Critical couplings of the tail 1/r⁸ with interior r in two dimensions, from Birman–Schwinger traces

In the continuum in two dimensions, H = −∇² − g v(r) (ħ = 1, mass ½), with v(r) = r for r < 1 and v(r) = 1/r⁸ beyond. Bound states with |m| = 1 appear at couplings g₁ < g₂ < …. Bound the first two from the sums Tₙ = Σⱼ gⱼ⁻ⁿ, then repeat for |m| = 2 and for |m| = 3.

Bounds are rounded outwards (lower ones down, upper ones up). Percentages come from the printed numbers.

At zero energy and r < 1 the radial function is r f, with f″ + 3f′/r = −g v f and f(0) = 1, and for r > 1 the decaying radial function is h/r, with h″ − h′/r = −g v h and h(∞) = 1. They match when the Jost function D(g) = f h + (f′h − f h′)/2, at r = 1, vanishes. In f = Σ(−g)ⁿfₙ and h = Σ(−g)ⁿhₙ, each order multiplies by v and then turns r^p into r^(p+2)/((p + 2)(p + 4)) inside, and r^(−p) into r^(2−p)/((p − 2)p) outside. With D = Σ(−g)ⁿdₙ:

f₁ = r³/15 and h₁ = 1/(48r⁶), so at r = 1, f₁ = 1/15, f₁′ = 1/5, h₁′ = −1/8
d₁ = 1/6 + 1/12 = 1/4 = 0.25
f₂ = r⁶/720 and h₂ = 1/(8064r¹²), so at r = 1, f₂ = 1/720, f₂′ = 1/120, h₂′ = −1/672
d₂ = 1/180 + 11/1440 + 1/1152 = 9/640 = 0.0140625
f₃ = r⁹/71280 and h₃ = 1/(2903040r¹⁸), so at r = 1, f₃ = 1/71280, f₃′ = 1/7920, h₃′ = −1/161280
d₃ = 1/12960 + 7/34560 + 17/241920 + 1/290304 = 19/53760 ≈ 0.0003534226
d₄ = 479/94617600, d₅ = 1/21299200

Decimals are shown rounded, and later steps use unrounded values. D is the determinant Π(1 − g/gⱼ) of a positive kernel, so T₁ = d₁, T₂ = d₁T₁ − 2d₂, and so on by Newton's identities:

T₂ = 1/16 − 9/320 = 11/320 = 0.034375
T₃ = 11/1280 − 9/2560 + 19/17920 = 11/1792 ≈ 0.0061383929
T₄ = 11/7168 − 99/204800 + 19/215040 − 479/23654400 = 17651/15769600 ≈ 0.0011193055
T₅ ≈ 0.00020462326

Positivity means Tₙ^(−1/n) < g₁ < Tₙ₋₁/Tₙ. By Bonferroni's inequalities, the first zero of D cut off at order n is a lower bound for odd n and an upper one for even n. A validated node count gives 5.4678299 < g₁ < 5.4678300, and brackets give each printed bound's relative error, from the middle of that interval.

n | Tₙ^(−1/n) | Tₙ₋₁/Tₙ | zero at order n
1 | 4.00 (27%) | none | 4.00 (27%)
2 | 5.393 (1.4%) | 7.28 (33%) | 6.08 (11%)
3 | 5.4615 (0.12%) | 5.60 (2.4%) | 5.434 (0.62%)
4 | 5.46717 (0.012%) | 5.485 (0.31%) | 5.4697 (0.034%)
5 | 5.467754 (0.0014%) | 5.4701 (0.042%) | 5.467766 (0.0012%)

Four traces also define a 2×2 Ritz problem, (T₁ − gT₂)(T₃ − gT₄) = (T₂ − gT₃)², or g² − (2430960/28127)g + 1133440/2557 = 0. Its roots G₁ ≈ 5.4757 and G₂ ≈ 80.952 give g₁ ≤ 5.4757, 2.2 times closer than T₃/T₄, and g₂ ≤ 81.0. Taking G₂⁻⁴ ≈ 2.33×10⁻⁸ out of T₄ raises that trace's bound from 5.467173 to g₁ ≥ 5.467201, which removes 4.3% of its error. Taking G₁⁻² ≈ 0.033352 out of T₂ gives g₂ ≥ 31.2, which is 16% below the node count's g₂ ≈ 37.252.

For |m| = 2, the divisors are (p + 2)(p + 6) and (p − 2)(p + 2), and D = f h + (f′h − f h′)/4:
f₁ = r³/21 and h₁ = 1/(60r⁶), so at r = 1, f₁ = 1/21, f₁′ = 1/7, h₁′ = −1/10
d₁ = 1/12 + 1/24 = 1/8 = 0.125
f₂ = r⁶/1260 and h₂ = 1/(11520r¹²), so at r = 1, f₂ = 1/1260, f₂′ = 1/210, h₂′ = −1/960
d₂ = 1/504 + 13/5040 + 1/2880 = 11/2240 ≈ 0.004910714
f₃ = r⁹/147420 and h₃ = 1/(4561920r¹⁸), so at r = 1, f₃ = 1/147420, f₃′ = 1/16380, h₃′ = −1/253440
d₃ = 1/45360 + 1/18900 + 19/967680 + 1/829440 = 103/1075200 ≈ 0.00009579613
d₄ = 2767/2460057600
T₂ = 1/64 − 11/1120 = 13/2240 ≈ 0.005803571
T₃ = 13/17920 − 11/17920 + 103/358400 = 143/358400 ≈ 0.0003989955
T₄ = 143/2867200 − 143/5017600 + 103/8601600 − 2767/615014400 = 41401/1435033600 ≈ 0.00002885020
Then g² − 156.6975g + 1965.949 = 0, so 13.644 ≤ g₁ ≤ 13.754 and, from T₂, 43.9 ≤ g₂ ≤ 143.0.

For |m| = 3, the divisors are (p + 2)(p + 8) and (p − 2)(p + 4), and D = f h + (f′h − f h′)/6:
f₁ = r³/27 and h₁ = 1/(72r⁶), so at r = 1, f₁ = 1/27, f₁′ = 1/9, h₁′ = −1/12
d₁ = 1/18 + 1/36 = 1/12 ≈ 0.08333333
f₂ = r⁶/1944 and h₂ = 1/(15552r¹²), so at r = 1, f₂ = 1/1944, f₂′ = 1/324, h₂′ = −1/1296
d₂ = 1/972 + 5/3888 + 1/5184 = 13/5184 ≈ 0.002507716
f₃ = r⁹/262440 and h₃ = 1/(6718464r¹⁸), so at r = 1, f₃ = 1/262440, f₃′ = 1/29160, h₃′ = −1/373248
d₃ = 1/104976 + 1/46656 + 7/839808 + 1/1679616 = 67/1679616 ≈ 0.00003989007
d₄ = 71/179159040
T₂ = 1/144 − 13/2592 = 5/2592 ≈ 0.001929012
T₃ = 5/31104 − 13/62208 + 67/559872 = 5/69984 ≈ 0.00007144490
T₄ = 5/839808 − 65/13436928 + 67/20155392 − 71/44789760 = 1151/403107840 ≈ 2.855315×10⁻⁶
Then g² − (313848/1265)g + 1399680/253 = 0, so 24.327 ≤ g₁ ≤ 24.78 and, from T₂, 57.7 ≤ g₂ ≤ 224.

In these two cases node counts give g₁ ≈ 13.657 and 24.390, and g₂ ≈ 56.280 and 78.064, so g₂/g₁ goes from 6.81 to 4.12 and 3.20. Bargmann's 1/T₁ now falls short of g₁ by 41% and 51%, and T₂^(−1/2) by 3.9% and 6.6%. Since 24.78 < 31.2, the first |m| = 3 level binds before the second |m| = 1 level.